Weighted clusters for the spin-1/2 XY model in a field on the bilayer triangular lattice, J = (1, 0.3), Δ = 0, h = 1.5

Spins 1/2 sit on the infinite bilayer triangular lattice. Its 2D cell has two sites (A1, A2), and A1(1,0) is A1 shifted by (1,0) cells. Each cell's seven bonds form two symmetry classes:
class 1, J₁ = 1: A1–A1(1,0), A1–A1(0,1), A1–A1(1,−1), A2–A2(1,0), A2–A2(0,1), A2–A2(1,−1) (in a layer, making separate nets)
class 2, J₂ = 0.3: A1–A2 (rungs, making dimers)
H = Σ J (SˣᵢSˣⱼ + SʸᵢSʸⱼ + Δ SᶻᵢSᶻⱼ) − h Σ Sᶻᵢ counts each bond once, with Δ = 0, h = 1.5 and ħ = 1. Bound the ground-state energy per site, e.

Bounds are rounded outwards (lower ones down, upper ones up), and a tiny safety margin can shift even round values. Gaps and percentages come from the printed numbers.

Let t₁, t₂ be the means of ⟨SˣSˣ + SʸSʸ⟩ over each class, z₁, z₂ those of ⟨SᶻSᶻ⟩ over each class and m that of ⟨Sᶻ⟩ over the sites. Then e = 3t₁ + 0.15 t₂ − 1.5 m. Let each bond take the field (5/21)|J| from each end. One bond splits by its total Sᶻ, with levels −0.5, 0.5, −5/21, 5/21 in class 1; −0.15, 0.15, −1/14, 1/14 in class 2. Term by term, e ≥ −3 × 0.5 − (1/2) × 0.15 = −1.5750.

Any state bounds e from above. These repeat a unit along the given cell vectors, perhaps with commuting or disjoint gates on top, so that interval arithmetic can evaluate them on the infinite lattice.
optimized unit | repeated by | e ≤
six unentangled spins | (1,1) (1,−2) | −0.7534
six spins with 21 commuting gates exp(−iθSᶻSᶻ), one a bond, in local axes | (1,1) (1,−2) | −0.7541
two 12-site clusters | (3,0) (2,−4) | −0.7538
two 12-site clusters joined by six 4-site gates | (3,0) (2,−4) | −0.7541

For Anderson's cluster bound, spread one cell's total couplings, 6 for t₁, 0.3 for t₂, 0 for z₁, 0 for z₂ and −3 for m, over the matching terms in a cluster, to make an operator W. Averaged over its symmetry copies, ⟨W⟩ = 2e in the ground state, so e ≥ λ/2 for its lowest eigenvalue λ. The weights can be tuned, and other terms added with weights that cancel over equivalent places, since neither changes that average. These are six of 42 clusters tried with tuned weights, each the best trade-off of bound and simplicity in its size range, except V, picked as a weaker contrast:
I, a class-1 bond with three of its ten neighbours: A1, A1(1,0), A2, A1(0,1), A1(1,−1)
II, A1 with six of its seven neighbours: A1, A1(−1,0), A1(0,−1), A1(−1,1), A1(0,1), A1(1,−1), A2
III, a class-1 triangle with three of its twelve neighbours and three further sites: A1, A1(1,0), A1(0,1), A1(1,1), A1(1,−1), A1(−1,1), A2(1,1), A2(1,−1), A2(−1,1)
IV, a class-1 triangle with six of its twelve neighbours and three further sites: A1, A1(1,0), A1(0,1), A1(1,1), A1(1,−1), A1(−1,1), A2, A2(1,0), A2(0,1), A2(1,1), A2(1,−1), A2(−1,1)
V, a square with eight of its 16 neighbours: A1, A2, A2(1,0), A1(1,0), A1(0,−1), A2(0,−1), A1(1,1), A1(−1,1), A2(1,1), A2(−1,1), A1(2,−1), A2(2,−1)
VI, a class-2 bond with its twelve neighbours: A1, A2, A1(1,0), A1(−1,0), A1(0,1), A1(0,−1), A2(1,0), A2(−1,0), A2(0,1), A2(0,−1), A1(1,−1), A1(−1,1), A2(1,−1), A2(−1,1)

The table has certified lower bounds on e, with the number of free weights in brackets. The gap is from a row's best bound to the best trial state's energy, relative to that energy's magnitude, 0.7541.
cluster | sites | bonds by class | equal weights | tuned weights | added pair terms | added three-site terms | gap | seconds
I | 5 | 5+1 | −0.9209 | −0.7801 (7) | −0.7801 (9) | −0.7801 (19) | 3.4% | 0.1
II | 7 | 9+1 | −0.8515 | −0.7715 (12) | −0.7715 (20) | −0.7715 (71) | 2.3% | 0.4
III | 9 | 9+3 | −0.8669 | −0.7668 (4) | −0.7667 (6) | −0.7667 (19) | 1.7% | 0.4
IV | 12 | 18+6 | −0.7781 | −0.7626 (5) | −0.7626 (7) | −0.7626 (35) | 1.1% | 1
V | 12 | 10+6 | −1.1692 | −1.0799 (5) | −1.0763 (11) | −1.0760 (48) | 43% | 6
VI | 14 | 24+7 | −0.7946 | −0.7608 (5) | −0.7608 (7) | not run | 0.89% | 3
On VI, tuned weights close 83% of the gap from −0.7946 and added pair terms none. The 9 sites of III beat the 12 of V by 0.3093.

Number the sites of IV from 1 to 12. Each row's terms share its weight evenly.
for | terms | equal weight | mean in a ground state of that W | tuned weight
t₁ | 1–2, 1–3, 2–3, 7–8, 7–9, 8–9 | 2 | −0.114 | 2.3
t₁ | 1–5, 1–6, 2–4, 2–5, 3–4, 3–6, 7–11, 7–12, 8–10, 8–11, 9–10, 9–12 | 4 | −0.074 | 3.7
t₂ | 1–7, 2–8, 3–9 | 0.15 | −0.142 | 0.2
t₂ | 4–10, 5–11, 6–12 | 0.15 | −0.058 | 0.1
z₁ | 1–2, 1–3, 2–3, 7–8, 7–9, 8–9 | 0 | 0.021 | −0.2
z₁ | 1–5, 1–6, 2–4, 2–5, 3–4, 3–6, 7–11, 7–12, 8–10, 8–11, 9–10, 9–12 | 0 | 0.086 | 0.2
z₂ | 1–7, 2–8, 3–9 | 0 | 0.051 | −0.1
z₂ | 4–10, 5–11, 6–12 | 0 | 0.166 | 0.1
m | 1, 2, 3, 7, 8, 9 | −1.5 | 0.260 | −1.9
m | 4, 5, 6, 10, 11, 12 | −1.5 | 0.406 | −1.1
Equal weights let m be 0.260 on site 1 but 0.406 on the equivalent site 4. Tuning gives these two terms the weights −0.32 and −0.18, and both means become 0.417 in a mixture of the tuned W's lowest states. For total Sᶻ = 3, 4, 5, 6, W's lowest levels are −1.4772, −1.5215, −1.5251, −1.5000, and no other sector goes below the least of them. With these rounded weights, interval Cholesky factorization proves W ≥ −1.5251, so e ≥ −0.7626.

The best lower bound is the table's entry for VI with tuned weights, whose certificate isn't printed. So −0.7608 ≤ e ≤ −0.7541. Diagonalizing 16 sites with periods (3,−2) (1,2) gives an uncertified −0.7500, which the upper bound rules out for the infinite lattice.
uncertified mean | optimum of cluster VI | best trial state | difference × coefficient in e
t₁ | −0.0357 | −0.0262 | 0.0285
t₂ | −0.0714 | −0.0507 | 0.0031
z₁ | 0.1786 | 0.1972 | 0.0000
z₂ | 0.1786 | 0.1983 | 0.0000
m | 0.4286 | 0.4453 | −0.0251
The last column adds up to 0.0065, which differs from cluster VI's gap of 0.0067 owing to rounding.

Retuning cluster IV, without added terms, at other values of h gives these bounds, beside some of its uncertified means:
h | e ≥ | m
0 | −0.5068 | 0.00
0.5 | −0.5154 | 0.08
1 | −0.6020 | 0.25
2 | −1.0001 | 0.50
2.5 | −1.2501 | 0.50
3.5 | −1.7501 | 0.50
Used as a trial state at another h, the original ground state has energy e + (−m)(h − 1.5), which can't be below that row's bound. Since e ≤ −0.7541, h = 2 gives m ≤ (−1.0001 + 0.7541)/(−0.5) ≤ 0.492 and h = 1 gives m ≥ (−0.6020 + 0.7541)/0.5 ≥ 0.304.